Zero-point energy of ClBO with the exact kinetic energy

In ClBO, let ρ₁ and ρ₂ be the vectors from the central B to Cl and O, in units of 1.687 and 1.205 Å, and θ the angle between them. Put uᵢ = 1/|ρᵢ|, zᵢ = 1 − uᵢ and d = cos θ + 1. With the commonest isotopes and the centre of mass removed, in cm⁻¹,

H = −0.1694∇₁² − 0.7258∇₂² − (0.7335∇₁ + 1.027∇₂)² + V₁ + V₂ + (0.1694u₁² + 0.7258u₂²)(23900d + 11900d²) + W,
V₁ = 332000z₁² − 345000z₁³ + 7000000z₁⁶,
V₂ = 515000z₂² − 259000z₂³ + 600000z₂⁶,
W = 40000z₁z₂.

The potential was fitted to B3LYP/def2-TZVPP gradients near equilibrium, except for the sixth powers, which were added to keep each Vᵢ above most of its quadratic term. The rounded numbers define H. Bound the lowest of its levels E₀ ≤ E₁ ≤ … with zero angular momentum. All claims are about this model, not about experiment.

Bounds, including any figure marked "at least", are rounded outwards (lower ones down, upper ones up), and the coefficients of inequalities in the safe direction. Gaps and percentages come from the printed bounds.

Three steps lead to a solvable operator below H. The term with the sum of gradients is the central B atom's kinetic energy, which is nonnegative and is dropped. By Sturm's theorem V₁ ≥ 272000z₁² and V₂ ≥ 422000z₂². And completing squares, 40000z₁z₂ ≥ −25800z₁² − 15600z₂².

At zero angular momentum ψ depends only on the lengths ρᵢ and on c = cos θ, and on ρ₁ρ₂ψ each −∇ᵢ² acts as −∂²/∂ρᵢ² + uᵢ²L², with L² = −∂_c(1 − c²)∂_c. What is left therefore separates, since both bonds see the same angular operator L² + 23900d + 11900d². Its lowest levels λ are at least 218.62, 657.83 and 1098.93, as found in Legendre polynomials with the potential among high degrees replaced by its minimum.

Each bond is then a Kratzer problem k(−∂²/∂ρ² + λu²) + Dz², with levels D(1 − g/n²) for g = D/k and n = v + ½ + √(g + λ + ¼), v = 0, 1, …. For B–Cl, k = 0.1694 and D = 272000 − 25800 = 246200, so g ≈ 1453360 and the lowest has n − √g ≈ 0.590772 and an energy of at least 241.11. For B–O, k = 0.7258 and D = 422000 − 15600 = 406400, so g ≈ 559934 and the lowest has n − √g ≈ 0.646233 and an energy of at least 701.03. Adding the two bonds' energies at the same λ, for quanta (v₁, v₂, angular), gives E₀ ≥ 942.14 from (0, 0, 0), E₁ ≥ 1334.06 from (0, 0, 1), E₂ ≥ 1349.48 from (1, 0, 0) and E₃ ≥ 1727.11 from (0, 0, 2) (200 ms).

That bound on E₀ is 813 under the best upper bound below, or 46% of E₀. In the best trial state below (uncertified), the central atom's kinetic energy accounts for 521 of it, the lowered stretching curves for 122 and the cross terms for 20; the other 150 is gained by relaxing the state.

Temple's inequality needs a bound on E₁ above E₀ ≈ 1755.1, and 1334.06 is below it. Call the separable operator H₀. The levels of H₀ + t(H − H₀) rise with t, so a lower bound at one t holds at all larger t, and for H. If at some t a level's Ritz value is under the known bound on the next, Lehmann's method bounds that level and all lower ones from below. Starting from the separable state (0, 0, 3), with 520 functions (21 s):

t | known | Ritz value of the level beneath, at this t | new bounds
0.02 | E₇ ≥ 2121.23 | 2064.8 | E₆ ≥ 2064.8
0.12 | E₆ ≥ 2064.8 | 2027.2 | E₅ ≥ 2027.2, E₃ ≥ 1997.1
0.42 | E₃ ≥ 1997.1 | 1957.3 | E₂ ≥ 1957.2
0.44 | E₂ ≥ 1957.2 | 1926.1 | E₁ ≥ 1926.1

Now take ρ₁^685.9 exp(−685ρ₁) ρ₂^538.7 exp(−538ρ₂) (1 − cos θ)^104 times a polynomial in ρ₁, ρ₂ and cos θ. All integrals are rational multiples of its norm (2.7 s). The Ritz energy ε is an upper bound, and with E₁ ≥ 1926.1 and the variance σ², Temple's lower bound is ε − σ²/(1926.1 − ε), provided that the denominator is positive.

degree | functions | ε | σ² | Temple's bound | gap/E₀
0 | 1 | 1851.3 | 237000 | below 0 | –
2 | 10 | 1764 | 32630 | 1562 | 12%
4 | 35 | 1756 | 4045 | 1732 | 1.4%
6 | 84 | 1755.2 | 482.6 | 1752.3 | 0.17%
8 | 165 | 1755.11 | 58.75 | 1754.76 | 0.020%
10 | 286 | 1755.098 | 7.260 | 1755.055 | 0.0025%

So 1755.055 ≤ E₀ ≤ 1755.098 for ClBO. The harmonic frequencies of this H are 2004.12, 685.79, 413.44 and 413.44, and half their sum, 1758.395, is too high by at least 3.2. The best state has ⟨z₁⟩ = 0.00244, ⟨z₂⟩ = 0.00297 and ⟨d⟩ = 0.0096, uncertified.

Gaps and ratios use the printed bounds unless stated. Intermediate decimals and uncertified values are each rounded from full precision, but the half sum and the gain from relaxing use the printed ones. The final lower bound is the row of degree 10.